The best shape of cluster for the Hubbard model on the square bilayer at n = 2/3

Spin-½ electrons move on an infinite two-dimensional lattice with sites A and B in each cell. Each cell's bonds, with the far end's cell offset in brackets, are of two types:
  α: A–A(1,0), B–B(1,0), A–A(0,1), B–B(0,1), with t = 1
  β (between the layers): A–B, with t = 0.5
Each site has five bonds.

  H = −Σ_bonds t T_ij + Σ_sites U d_i,

with T_ij = Σ_σ (c†_iσ c_jσ + h.c.), n_i = n_i↑ + n_i↓ and d_i = n_i↑ n_i↓. Here U = 6. There are n = 2/3 electrons per site, or 4/3 per cell, and e is the ground-state energy per site.

Which of these clusters of five sites gives the highest lower bound on e? Sites are named by position, so B10 is site B of cell (1,0).
  (a) A00 B00 A01 A11 B11
  (b) A00 B00 A01 A11 A12
  (c) A01 B01 A02 A10 A11
  (d) A01 B01 A10 A11 A12
  (e) A00 A01 B01 A02 A11
  (f) A00 A01 B01 A02 B11
  (g) A00 B00 A01 B10 A11
  (h) A00 B00 A01 B01 A10
  (i) A00 B00 A01 A10 A11

Bounds are rounded outwards (lower ones down, upper ones up). Gaps come from the printed numbers.

Averaging a ground state over the lattice's symmetries keeps its energy and gives equivalent terms equal means. All sites are equivalent. So if a cluster operator h has the same total coefficient, for each type of term, as one cell of H − μ Σ n_i, then 2e − (4/3)μ = ⟨h⟩, which is at least the lowest level λ of h over all sectors of particle number and Sᶻ. Each bound has its own best μ, and a cluster's means refer to a mixture of the lowest states of h with the right density. A cell has four α bonds and one β bond, so with the sites numbered as listed, equal weights are:
cluster | bonds | shape | weight of a bond (α, β) | of a site
(a) | α 13 34, β 12 45 | path | 2, 1/2 | 2/5
(b) | α 13 34 45, β 12 | path | 4/3, 1 | 2/5
(c) | α 13 15 45, β 12 | tree | 4/3, 1 | 2/5
(d) | α 14 34 45, β 12 | tree | 4/3, 1 | 2/5
(e) | α 12 24 25, β 23 | star | 4/3, 1 | 2/5
(f) | α 12 24 35, β 23 | tree | 4/3, 1 | 2/5
(g) | α 13 24 35, β 12 | path | 4/3, 1 | 2/5
(h) | α 13 15 24, β 12 34 | 4-ring, one dangling site | 4/3, 1/2 | 2/5
(i) | α 13 14 35 45, β 12 | 4-ring, one dangling site | 1, 1 | 2/5

Upper bounds come from trial states. Uncorrelated sites, filled at random so as to minimize just the on-site terms, have energy 0. A Hartree–Fock state in a tripled cell (local spins up to 0.32, hardly any net spin, densities that differ by up to 0.27 on equivalent sites) gives e ≤ −0.9159. Separate strips holding 4/5 of the bonds, in matrix-product states of bond dimension 120, give e ≤ −0.9261. A gap is the distance from a lower bound to −0.9261, relative to the energy 0.9261 gained over the uncorrelated sites.

Each bound is at its best μ. N lists the particle numbers in one optimal mixture, with uncertified probabilities.
cluster | equal weights | optimized weights | gap | N | seconds
(a) | −2.5150 | −2.2538 | 143% | 3 (0.67), 4 (0.33) | 0.2
(b) | −2.2322 | −2.1184 | 129% | 3 (0.67), 4 (0.33) | 0.2
(c) | −2.1916 | −2.0053 | 117% | 3 (0.67), 4 (0.33) | 0.3
(d) | −2.1132 | −1.9439 | 110% | 3 (0.67), 4 (0.33) | 0.2
(e) | −1.9922 | −1.7859 | 93% | 2 (0.32), 3 (0.03), 4 (0.65) | 0.2
(f) | −2.3275 | −2.2225 | 140% | 3 (0.671), 4 (0.324), others (0.005) | 0.2
(g) | −2.3374 | −2.2617 | 144% | 3 (0.67), 4 (0.33) | 0.2
(h) | −2.3032 | −2.2042 | 138% | 3 (0.670), 4 (0.326), others (0.004) | 0.3
(i) | −1.8308 | −1.7605 | 90% | 3 (0.67), 4 (0.33) | 0.1

Cluster (i) is best either way. Reweighting helps (a) most, by 0.2612.

The weights of (g), at μ = −0.95, round to
  h = −2.2 T_13 − 0.36 T_24 − 1.44 T_35 − 0.5 T_12 + 3.31 d_1 + 0.68 d_2 + 6.26 d_3 + 0.45 d_4 + 1.3 d_5 + 0.49 n_1 + 0.15 n_2 + 0.88 n_3 + 0.14 n_4 + 0.24 n_5.
With 0, 1, 2, … electrons the lowest levels are about 0.00, −2.04, −3.06, −3.255, −3.259, −2.58, −1.75, −0.37, 1.56, 7.32, 15.80. The proved minimum gives e ≥ [−3.2589 − 0.95 × 4/3]/2 ≥ −2.2628. A separate certificate, not shown, has less rounded coefficients, and its own minimum over all particle numbers gives −2.2617.

The weights of (e), at μ = 0.41, round to
  h = −4(T_12 + T_24 + T_25)/3 − 0.5 T_23 + 4.16(d_1 + d_4 + d_5)/3 + 7.85 d_2 − 0.01 d_3 − 0.63(n_1 + n_4 + n_5)/3 − 0.2 n_2 + 0.01 n_3.
The levels are about 0.00, −2.56, −4.119, −4.119, −4.118, −4.112, −3.94, −2.90, −1.85, 1.94, 10.36. The proved minimum gives e ≥ [−4.1190 + 0.41 × 4/3]/2 ≥ −1.7862. A separate certificate with less rounded coefficients gives −1.7859.

For (i), at μ = 0.8, h is the sum over rows of the coefficient times the average of the operators.
operators | equal share | mean at equal shares (uncertified) | optimized coefficient, rounded
T_ij on α bonds, total −4:
  T_13, T_14 | 1/2 | 0.88 | −2.27
  T_35, T_45 | 1/2 | 1.01 | −1.73
d_i, total 12:
  d_1 | 1/5 | 0.07 | 4.18
  d_2 | 1/5 | 0.02 | 0.11
  d_3, d_4 | 2/5 | 0.03 | 5.49
  d_5 | 1/5 | 0.07 | 2.22
n_i, total −1.6:
  n_1 | 1/5 | 0.71 | −0.35
  n_2 | 1/5 | 0.85 | 0.11
  n_3, n_4 | 2/5 | 0.54 | −1.13
  n_5 | 1/5 | 0.70 | −0.23
The terms that leave no choice add −0.5 T_12.
The levels are about 0.00, −2.49, −4.45, −4.587, −4.592, −4.51, −3.94, −2.18, −0.19, 3.81, 8.80. The proved minimum gives e ≥ [−4.5917 + 0.8 × 4/3]/2 ≥ −1.7626. A separate certificate with less rounded coefficients gives −1.7605. Equal weights let ⟨n_2⟩ exceed ⟨n_3⟩ by 0.31, and the optimum brings both to about 0.67.

The gap 0.8344 of (i) splits among the terms of H by the difference of their uncertified means:
term | coefficient per site | mean in the bound | in the best trial state | part of the gap
T_ij on α bonds | −2 | 0.91616 | 0.50691 | 0.8185
T_ij on β bonds | −0.25 | 0.85651 | 0.37409 | 0.1206
d_i | 6 | 0.04766 | 0.03020 | −0.1048
These approximate parts add up to 0.8343.

Two shapes can share H, each adding its own λ. Pairing (i) with (e) gives −1.7503, and pairing it with (a), (b), (c), (d), (f), (g) or (h) gains nothing at this precision.

Result: −1.7503 ≤ e ≤ −0.9261, a gap of 89%. The lower bound comes from pairing (i) with (e), by a separate certificate that is not shown. The best mean-field energy found, −0.9159, is too high by 0.0102 to 0.8344.

With U tripled, the optimized bounds become (a) −1.8438, (b) −1.7193, (c) −1.6409, (d) −1.6001, (e) −1.4862, (f) −1.8293, (g) −1.8492, (h) −1.8095 and (i) −1.4492, so the lead is unchanged.